Replacing the long-range repulsion in [3]dendralene by a short-range lower bound

The molecule is C₆H₈, with the SMILES C=CC(=C)C=C. Its six carbons, numbered in that order, have one π orbital each, and the five bonds are 1–2–3–4, 5–6 and 3–5. The Hamiltonian is H = −Σ tᵢⱼhᵢⱼ + U Σ nᵢ↑nᵢ↓ + Σ Vᵢⱼ(nᵢ − 1)(nⱼ − 1), where hᵢⱼ = Σσ (c†ᵢσ cⱼσ + h.c.) hops along a bond. The hopping tᵢⱼ is 2.2 eV on 2–3 and 3–5, and 2.6 eV on the other bonds, with U = 8 eV. The geometry is idealized as flat, with bonds of 1.4 Å and 120° angles; 1–2–3–5 and 2–3–5–6 are trans. The last sum has each pair of atoms once. At r Å apart, Vᵢⱼ is the screened form U/(2√(1 + 0.6117r²)) rounded to 0.01 eV, which at the shortest distances gives 2.70 eV at 1.40 Å, 1.87 eV at 2.42 Å and 1.66 eV at 2.80 Å.

E₀ is the lowest energy of this finite Pariser–Parr–Pople model with six π electrons. How much of the repulsion can a short-range model keep, while staying below it as an operator?

Bounds are rounded outwards (lower ones down, upper ones up), and the uniform repulsion W is rounded down. Errors come from the printed numbers.

Up to one-body terms the repulsion is ½Σᵢⱼ Vᵢⱼnᵢnⱼ, with Vᵢᵢ = U. Its rows for inequivalent atoms are:
atom 1: 8.00, 2.70, 1.87, 1.66, 1.31, 1.02
atom 2: 2.70, 8.00, 2.70, 1.87, 1.87, 1.31
atom 3: 1.87, 2.70, 8.00, 2.70, 2.70, 1.87
atom 4: 1.66, 1.87, 2.70, 8.00, 1.87, 1.66

Put xᵢ = nᵢ − 1, so that Σxᵢ = 0; all eigenvalues below are on such neutral vectors. If V − W is positive semidefinite on them, dropping ½x·(V − W)x can only lower the energy. This is Onsager's argument, and it leaves the repulsion W and a one-body potential. The simpler model's ground state, tried in the full H, also gives an upper bound. A uniform on-site W can be as large as V's least eigenvalue, 4.720 eV, whose charge pattern is (0.20, −0.40, 0.70, −0.30, −0.40, 0.20). With W = 4.71 eV, the dropped term's mean in H's numerical ground state is spread over V's eigenvectors as follows.

eigenvalue v | ⟨x²⟩ along it | ½(v − 4.71)⟨x²⟩
4.720 | 0.5533 | 0.003
5.101 | 0.5381 | 0.105
5.811 | 0.4911 | 0.270
6.423 | 0.1454 | 0.125
8.009 | 0.0526 | 0.087

A small semidefinite program then chooses, for each of two ranges, a W that is positive semidefinite on neutral vectors and makes that mean nearly least, and V − W ⪰ 0 is checked exactly after rounding. The table has one entry of each symmetry class where some W isn't 0.

atom or pair | V | W on-site | W up to one bond
1 | 8.00 | 5.08 | 6.97
2 | 8.00 | 5.10 | 6.12
3 | 8.00 | 3.70 | 5.27
4 | 8.00 | 5.73 | 5.67
1–2 | 2.70 | 0 | 1.39
2–3 | 2.70 | 0 | 0.51
3–4 | 2.70 | 0 | 0.20

Each interacting model's energy is certified by Cholesky factorization in every spin sector, in about 0.01 s. The best determinant found, which breaks spin symmetry with |n↑ − n↓| up to 0.56, gives −9.376 eV, which is 1.558 eV above the last row's upper bound. Errors are measured from that bound, as shares of this correlation energy.

W | largest eigenvalue of V − W | dropped term's mean in H's state | Σ⟨nᵢ↑nᵢ↓⟩ in the simpler model | E₀ ≥ | E₀ ≤ | lower bound's error
none (Hartree) | 8.01 | 4.783 | 1.50 | −17.320 | −9.225 | 410%
uniform on-site | 3.30 | 0.590 | 0.96 | −11.559 | −10.897 | 40%
on-site | 2.92 | 0.398 | 0.93 | −11.356 | −10.909 | 27%
up to one bond | 0.43 | 0.094 | 0.90 | −11.030 | −10.933 | 6.2%
all of V | 0.00 | 0.000 | 0.89 | −10.935 | −10.934 | –

Cutting V off in the fluctuations x, while keeping the one-body potential, isn't safe. Taking U alone or U and the bonds' Vᵢⱼ as W leaves least eigenvalues of −3.28 and −3.13 eV in V − W, and gives energies of about −8.907 and −10.885 eV, both above E₀.